A moment bootstrap for the t–J–V model on a chain with four-rings and four sites per cell at n = 5/8

Spin-½ electrons move on an infinite one-dimensional lattice with sites A, B, C and D in each cell, and the operators c are projected so that no site is doubly occupied. Each cell's bonds, with the far end's cell offset in brackets, are of four types:
  α: A–C
  β: B–C, A–B(1)
  γ: B–D
  δ: A–A(1), C–C(1)
Coordination numbers are 4 for A and C, 3 for B, and 1 for D.

  H = Σ_bonds [−t T_ij + V n_i n_j + J(S_i·S_j − (1/4) n_i n_j)],

with T_ij = Σ_σ (c†_iσ c_jσ + h.c.), n_i = n_i↑ + n_i↓ and S_i the spin at i. Here t = 1, V = 0.5 and J = 2. There are n = 5/8 electrons per site, or 5/2 per cell, and e is the ground-state energy per site. Which families of operators raise the lower bound on e most?

Bounds on e are rounded outwards (lower ones down, upper ones up). Gaps and percentages come from the rounded bounds.

For any operators O_a, the matrix ⟨O_a† O_b⟩ is positive semidefinite. The expectation values (moments) of a ground state averaged over the symmetries of H obey this. So the least energy of all symmetric moments that do, and that have the given density, is a lower bound, which a sum of squares certifies. Sites are named by position, so B1 is site B of cell 1. The equations of motion
  [c↑(A1), H] = −[c↑(A0) + c↑(C1) + c↑(A2) + c↑(B2)] + ([S(A0) + S(C1) + S(A2) + S(B2)]·σ c(A1))↑ + 0.5 n(A1) [c↑(A0) + c↑(C1) + c↑(A2) + c↑(B2)] − (S(A1)·σ [c(A0) + c(C1) + c(A2) + c(B2)])↑,
  [c↑(B1), H] = −[c↑(A0) + c↑(C1) + c↑(D1)] + ([S(A0) + S(C1) + S(D1)]·σ c(B1))↑ + 0.5 n(B1) [c↑(A0) + c↑(C1) + c↑(D1)] − (S(B1)·σ [c(A0) + c(C1) + c(D1)])↑,
  [c↑(D0), H] = −c↑(B0) + (S(B0)·σ c(D0))↑ + 0.5 n(D0) c↑(B0) − (S(D0)·σ c(B0))↑
suggest which O to try, with σ the Pauli matrices.

Positive density matrices on single bonds, kept throughout, give e ≥ −1.7824. At that optimum the amplitudes g = ⟨c†_i↑ c_j↑⟩ around site A have Σg² = 3 × 0.106² + 0.124² ≈ 0.049, within Pauli's limit ⟨n↑⟩(1 − ⟨n↑⟩) = 0.394 × 0.606 ≈ 0.239. Operators are taken from windows: those of radius 0 and 1, counted in bonds, around the sites A0 C0 A1 B1 C1 D1 hold 6 and 12 sites. Taking as O every c_i and c†_i in the largest window gains nothing at this precision. That optimum has Σg² = 3 × 0.106² + 0.124² ≈ 0.049. The site is empty, spin up or spin down with probabilities 0.2117, 0.39415 and 0.39415, and Cauchy–Schwarz limits Σg² to 0.2117 × 0.39415 ≈ 0.083.

Upper bounds come from trial states. Uncorrelated sites, filled at random, have energy 0. A Fermi sea with one fixed spin direction on each site in a quadrupled cell (a net spin of 0.06 per site, densities that differ by up to 0.77 on equivalent sites) gives e ≤ −0.6838. Matrix-product states of bond dimension 16, 40 and 100 give e ≤ −0.9815, −1.0070 and −1.0145. A gap is the distance from a lower bound to −1.0145, relative to the energy 1.0145 gained over the uncorrelated sites.

Each round now tries every remaining family and keeps the best. One-site operators fill the window of radius 1, and the others that of radius 0, which has 7 bonds. Here a pair i, j is a bond; a triple i, j, k is any three connected sites; ñ_i = n_i − 2/3. Adjoints and all spin components are included. The 5-site ρ is the density matrix of the sites A0 C0 B1 C1 D1. A ground state also has ⟨[H, O]⟩ = 0, which is tried for number-conserving O of low degree whose equation needs no new moments. Trials above a size limit were skipped. Each entry is the rise of the rounded lower bound, in percent of the distance 0.7679 from −1.7824 to the upper bound, and 0 stands for anything under 0.05.
family | new moments at first | round 1 | round 2 | round 3 | round 4
{n_i, S_i, c†_i c_j} | 136 | 9.6 | 0.2 | not tried | not tried
c_i c_j | 24 | 0.3 | 0 | 0 | 0
ñ_i c_j | 85 | 1.1 | 2.0 | not tried | not tried
S_i c_j | 109 | 65.4 | kept | kept | kept
S_i S_j | 22 | 16.9 | 0 | 0 | 0
ñ_i ñ_j | 14 | 0 | 0 | 0 | 0
c†_i c_j c_k | 516 | 2.2 | 8.3 | kept | kept
ñ_i ñ_j c_k | 227 | 1.5 | 0.3 | not tried | not tried
c_i c_j c_k | 243 | 0 | 0 | 1.1 | 0.2
5-site ρ | 544 | 59.5 | 4.6 | 2.8 | kept
⟨[H, O]⟩ = 0 | 0 | no equations | 0.7 | 0 | 0
Once S_i c_j is in, the gain from c†_i c_j c_k grows from 2.2% to 8.3%. Once c†_i c_j c_k is in, the gain from c_i c_j c_k grows from 0% to 1.1%. Most of what 5-site ρ offered in round 1 is also supplied by S_i c_j. Most of what S_i S_j offered in round 1 is also supplied by S_i c_j.

In the ladder each row adds to those above it. The last columns are some uncertified means at one optimum. Sums and limits use their unrounded values.
added | moments | largest matrix | seconds for this solve alone | lower bound | gap | T_ij on α | S_i·S_j on α | T_ij on β | S_i·S_j on β | S_i·S_j on δ | Σg² | its Cauchy–Schwarz limit
bonds only | 15 | 2 | <0.1 | −1.7824 | 76% | 0.423 | −0.432 | 0.494 | −0.375 | −0.432 | 0.049 | 0.083
c_i | 35 | 12 | <0.1 | −1.7824 | 76% | 0.423 | −0.432 | 0.494 | −0.375 | −0.432 | 0.049 | 0.083
S_i c_j | 144 | 26 | <0.1 | −1.2804 | 26% | 0.282 | −0.189 | 0.352 | −0.233 | −0.322 | 0.026 | 0.095
c†_i c_j c_k | 651 | 92 | 1 | −1.2163 | 20% | 0.204 | −0.189 | 0.342 | −0.209 | −0.325 | 0.022 | 0.093
5-site ρ | 963 | 92 | 2 | −1.1948 | 18% | 0.166 | −0.179 | 0.332 | −0.196 | −0.343 | 0.020 | 0.088
c_i c_j c_k | 963 | 92 | 3 | −1.1931 | 18% | 0.156 | −0.174 | 0.335 | −0.191 | −0.352 | 0.020 | 0.088
A spin with four neighbours has Σ_j S_i·S_j ≥ −1.5. In the row 'c_i', site A holds a spin with probability 0.788, which allows −1.182, yet the sum is −1.672. The later rows respect this to 0.01 at that site.

From the bound −1.1931 after round 4, leaving out S_i c_j costs 0.0834; c_i costs 0.0646; c†_i c_j c_k costs 0.0518; 5-site ρ costs 0.0145; c_i c_j c_k costs 0.0017.

The gap 0.1786 of the best bound splits among the terms of H by the difference of their uncertified means:
term | coefficient per site | mean in the bound | in the best trial state | part of the gap
T_ij on α bonds | −0.25 | 0.1565 | 0.2343 | −0.019
S_i·S_j on α bonds | 0.5 | −0.1738 | −0.1491 | 0.012
T_ij on β bonds | −0.5 | 0.3353 | 0.3575 | −0.011
S_i·S_j on β bonds | 1 | −0.1914 | −0.1645 | 0.027
T_ij on γ bonds | −0.25 | 0.7128 | 0.6765 | 0.009
S_i·S_j on γ bonds | 0.5 | −0.0502 | −0.1531 | −0.051
T_ij on δ bonds | −0.5 | 0.3056 | 0.3355 | −0.015
S_i·S_j on δ bonds | 1 | −0.3519 | −0.1248 | 0.227

Result: −1.1931 ≤ e ≤ −1.0145, a gap of 18%. The best mean-field energy found, −0.6838, is too high by 0.3307 to 0.5093.